Glauber dynamics of the Ising antiferromagnet in a field on the diamond lattice

Every site of the diamond lattice (each site has 4 neighbours) has a spin + or −. A configuration's weight has a factor 2/3 per bond with equal spins and 5 per +. At rate 1 each site is redrawn given the rest. Bound the generator's least nonzero decay rate Δ, for all large periodic systems whose sides are multiples of 6 cells.

All bounds and ranges are rounded outwards (lower limits down, upper ones up). The percentage width comes from the printed bounds.

Dobrushin's bound. A one-site difference between two coupled copies heals at rate 1. It spreads to a neighbour no faster than its influence, the total variation by which it changes that neighbour's law. So Δ ≥ 1 − Σ influence. Throughout, outside neighbours are treated as independent, even if shared or adjacent, which only adds cases. A site's law, as one neighbour (the partner) changes, with one row for each value of its odds:
other neighbours | odds +:− without the partner | P(+) if the partner is +, − | influence
+++ | 40:27 | 80/161, 20/29 | 900/4669
++− | 10:3 | 20/29, 5/6 | 25/174
+−− | 15:2 | 5/6, 45/49 | 25/294
−−− | 135:8 | 45/49, 405/421 | 900/20629
With the largest influences rounded up, 1 − (4·0.1928) gives Δ ≥ 0.2288.

Pairs. Minus the generator is a sum H of projectors hₓ = 1 − (conditional average over site x), which commute unless adjacent, so H² ≥ H + Σ{h,h′} over bonds. Also {h,h′} ≥ −c(h + h′), with c the two sites' maximal correlation given the rest. The largest distinct values:
their odds without each other | joint weights | c²
40:27, 40:27 | [[1600,1620], [1620,729]] | 1458000²/(3220·2349·3220·2349) = 0.03716
So the largest c equals the largest influence, and this gains nothing on Dobrushin.

The coefficient of h may depend on the other sites, which h leaves alone. An exact check shows {h,h′} + ah + a′h′ ≥ 0 with these a, listed by the site's odds without its partner, for partner +, −:
40:27 → 0.16, 0.26; 135:8 → 0.04, 0.16; 10:3 → 0.13, 0.24; 15:2 → 0.08, 0.2
Over its bonds, a site's a add up to 4·0.16 = 0.64 amid ++++; 0.26 + 3·0.13 = 0.65 amid +++−; 2·0.24 + 2·0.08 = 0.64 amid ++−−; 0.04 + 3·0.2 = 0.64 amid +−−−; 4·0.16 = 0.64 amid −−−−. The largest possible sum is 0.65, so Δ ≥ 0.35.

Clusters. A semidefinite program shares the products in H² among the bonds and the connected sets of k sites, so that each set's Σb{h,h′} + Σah is ≥ 0 for every boundary. Then Δ ≥ 1 − Σa, summed over the sets that contain a site.
k | shapes | boundary cases | Δ ≥ (each a constant) | Δ ≥ (each a depends on the neighbours) | unknowns in the latter | seconds
2 | 1 | 10 | 0.2289 | 0.381 | 8 | 0.01
3 | 1 | 40 | 0.273 | 0.392 | 27 | 0.07
4 | 2 | 128 | 0.327 | 0.399 | 50 | 0.6
5 | 3 | 519 | 0.386 | 0.407 | 105 | 26
Without the positive products of non-neighbours, k = 5 gives 0.390.

Upper bound. Δ ≤ ⟨H²⟩/⟨H⟩ for any test function. Take Σεₓuₓ, with u = 1, −1 on +, − and ε alternating in sign. With dₓ = hₓuₓ, the ratio is 1 + 2Σ_bonds Re(ε*ε′)⟨dd′⟩/Σ_sites |ε|²⟨d²⟩. Each average lies between its extremes over all boundary conditions of a surrounding patch:
patch | ⟨d²⟩ | ⟨dd′⟩ | Δ ≤
8 sites (0.01 s) | 0.615 to 0.933 | 0.079 to 0.165 | 0.662
10 sites (0.01 s) | 0.621 to 0.916 | 0.08 to 0.162 | 0.651
14 sites (0.02 s) | 0.633 to 0.865 | 0.083 to 0.153 | 0.617
20 sites (0.3 s) | 0.653 to 0.822 | 0.086 to 0.139 | 0.582
Per cell, the last is 1 + (−8·0.086)/(2·0.822). So 0.407 ≤ Δ ≤ 0.582, a width of 30% of the upper bound.